An infinite buckled honeycomb sheet of TlP, with a cell of 7.9 bohr and model ions

The sheet has two axes of 7.9 bohr at 120°, and each cell holds Tl at (1/3, 2/3, 0.75) and P at (2/3, 1/3, −0.75), given as two fractions of those axes and a height z in bohr. The atoms are clamped model ions, with Z = 3, r_c = 1.15 for Tl, and Z = 5, r_c = 0.9 for P. They repel as point charges, and attract an electron by −Z[erf(2r/r_c + 2) + erf(2r/r_c − 2)]/2r. Electrons, N = 8 per cell, move in all of three-dimensional space with kinetic energy p²/2 and repulsion 1/r (atomic units). Bound the ground-state energy per cell, e, in the limit of large periodic supercells. Then do the same for a second geometry (checkerboard sheet), with N = 8. That sheet has two perpendicular axes of 6.9 bohr, and each cell holds Tl at (0, 0, 0) and P at (1/2, 1/2, 0), given as two fractions of those axes and a height z in bohr.

Bounds are rounded outwards (lower ones down, upper ones up). Gaps, percentages and bounds on energy differences come from the printed numbers.

From below. Replace the repulsion by erf(r/s)/r with s = 1.8, which is smaller and has a positive Fourier transform. Its energy then lies above its tangent at any reference charge (Onsager). Neutralize each ion by Gaussian clouds ∝ exp(−r²/w²), with the charges Tl 3 (w = 2.6); P 5 (w = 1.7). The electrons become independent, and a cloud of charge q adds q erf(r/√(w² + s²))/r to its ion's potential, which makes it short-ranged:

r | 0.5 | 1 | 2 | 3 | 5
Tl | 0.73 | −0.032 | −0.53 | −0.18 | −0.015
P | 1.2 | −0.96 | −0.63 | −0.14 | −0.0043

The constants per cell are −N/(s√π) = −2.508 for the electrons' self-energy, −5.937 for the clouds', and 0.574 from the leftover repulsions Σqq′ erfc(d/√(w² + w′² + s²))/d between sites at distance d. They come from these pairs, at unrounded d:

pair | d | number per cell | energy
Tl–P | 4.801 | 3 | 0.549
Tl–Tl | 7.900 | 3 | 0.022
P–P | 7.900 | 3 | 0.002
Tl–P | 9.245 | 3 | 0.001
others | – | – | 2×10⁻⁵

Neumann walls can only lower the levels, so cut space at a centred slab of thickness 14. Outside it the potential exceeds −0.0026, so nothing there lies below the Fermi level, −0.109. Each screened ion's potential is negative from the walls on, so adding its mirror images lowers the potential inside and makes it periodic. Those bands are certified with 1986 cosine and plane waves, where a Schur complement for the others costs 0.0018, and on 100 k-points, where concavity in k costs 0.011. With both allowances they sum to at least −2.099, and the occupied ones, with all but the farthest waves' part of that complement, are:

band | near k = 0 | sampled range | electrons | energy
1 | −0.521 | −0.521 to −0.493 | 2 | −1.006
2 | −0.177 | −0.276 to −0.177 | 2 | −0.494
3 | −0.127 | −0.203 to −0.127 | 2 | −0.333
4 | −0.127 | −0.141 to −0.109 | 2 | −0.254
The energies total −2.087. Concavity, the farthest waves and rounding take off another 0.012.

From above. Take Bloch orbitals that vanish on the walls (1865 waves, periodic parts frozen around each of 25 k-points). Confining the electric field to the slab can only raise its energy (Thomson), which bounds the electrostatics by an Ewald sum over mirror images, whose cores only repel. The freezing damps exchange at separation r by no more than a factor 1 − (r/18)², and what lies beyond is negative and dropped.

trial state | kinetic | ions and Hartree ≤ | exchange ≤ | e ≤ | time
unpolarized | 2.746 | −8.791 | −1.944 | −7.98 | 8 s

The lower bound depends on the clouds as follows, each with its own s. The sums list the three constants in the order above, and gaps are relative to the trial state's exchange energy.

clouds | s | constants + bands | e ≥ | gap to −7.98, over 1.944 | time
points (w = 0) | 2.5 | −1.805 − 7.673 + 0.062 − 1.522 | −10.94 | 152% | 13 s
Tl 3 (w = 2.6); P 5 (w = 1.7) | 1.8 | −2.508 − 5.937 + 0.574 − 2.099 | −9.97 | 102% | 16 s

At fixed clouds, s trades two losses, measured here in the best trial state: the dropped repulsion erfc(r/s)/r, mirror images included, and the energy of the density's fluctuations about its mean.

s | dropped repulsion | fluctuations | constants + bands | e ≥
0.81 | 0.166 | 3.77 | −5.572 − 6.908 + 0.333 − 0.420 | −12.57
1.3 | 0.433 | 1.84 | −3.472 − 6.463 + 0.425 − 0.917 | −10.43
1.8 | 0.830 | 1.06 | −2.508 − 5.937 + 0.574 − 2.099 | −9.97
2.2 | 1.22 | 0.731 | −2.052 − 5.513 + 0.738 − 3.303 | −10.13
2.7 | 1.79 | 0.495 | −1.672 − 5.015 + 1.003 − 4.950 | −10.64

The walls can also be moved in. The spreads are the electrons' uncertified rms z.

slab | potential outside ≥ | e ≥ (Neumann) | spread | e ≤ (Dirichlet) | spread
9 | −0.080 | −10.03 | 1.64 | −7.90 | 1.52
12 | −0.012 | −9.98 | 1.61 | −7.98 | 1.63
14 | −0.0026 | −9.97 | 1.59 | −7.98 | 1.66

So −9.97 ≤ e ≤ −7.98, a gap of 0.249 per electron. Per cell it is 102% of the trial exchange energy and 25% of the upper bound's size. Narrowing the slab to 9 costs 0.06 below and 0.08 above. At s = 1.8 the two losses make up 41.7% and 53.3% of the gap, and the band sum's allowances 0.6%, which leaves 4.4% for the rest.

The second sheet. With s = 1.8 and the clouds Tl 3 (w = 2.6); P 5 (w = 1.8), the pair terms include 0.712 from 4 Tl–P at 4.879, 0.045 from 2 Tl–Tl at 6.900, 0.013 from 2 P–P at 6.900 and 0.001 from 2 Tl–Tl at 9.758. In a slab of 12, the floor outside is −0.0045 and the bands fill to −0.133:

band | parity | near k = 0 | sampled range | electrons | energy
1 | even in z | −0.592 | −0.592 to −0.533 | 2 | −1.126
2 | even in z | −0.198 | −0.353 to −0.198 | 2 | −0.610
3 | even in z | −0.187 | −0.295 to −0.152 | 2 | −0.427
4 | odd in z | −0.195 | −0.195 to −0.115 | 1.76 | −0.281
5 | even in z | −0.107 | −0.188 to 0.010 | 0.24 | −0.040
The energies total −2.484. Concavity, the farthest waves and rounding take off another 0.017.

trial state | kinetic | ions and Hartree ≤ | exchange ≤ | e ≤ | time
unpolarized | 2.852 | −8.831 | −1.956 | −7.93 | 7 s

clouds | s | constants + bands | e ≥ | gap to −7.93, over 1.956 | time
points (w = 0) | 2.5 | −1.805 − 7.673 + 0.072 − 1.605 | −11.02 | 158% | 2 s
Tl 3 (w = 2.6); P 5 (w = 1.8) | 1.8 | −2.508 − 5.764 + 0.771 − 2.501 | −10.01 | 106% | 2 s

s | dropped repulsion | fluctuations | constants + bands | e ≥
0.81 | 0.176 | 3.77 | −5.572 − 6.629 + 0.452 − 0.584 | −12.34
1.3 | 0.465 | 1.84 | −3.472 − 6.237 + 0.574 − 1.214 | −10.35
1.8 | 0.906 | 1.06 | −2.508 − 5.764 + 0.771 − 2.501 | −10.01
2.2 | 1.35 | 0.741 | −2.052 − 5.377 + 0.991 − 3.779 | −10.22
2.7 | 2.01 | 0.507 | −1.672 − 4.914 + 1.348 − 5.552 | −10.79

slab | potential outside ≥ | e ≥ (Neumann) | spread | e ≤ (Dirichlet) | spread
7 | −0.18 | −10.18 | some at the floor | −7.69 | 1.25
10 | −0.022 | −10.02 | 1.43 | −7.91 | 1.43
12 | −0.0045 | −10.01 | 1.41 | −7.93 | 1.47

So −10.01 ≤ e ≤ −7.93, a gap of 0.260 per electron. Per formula unit, the second energy minus the first lies between −2.03 and 2.04, though the upper bounds alone differ by 0.05.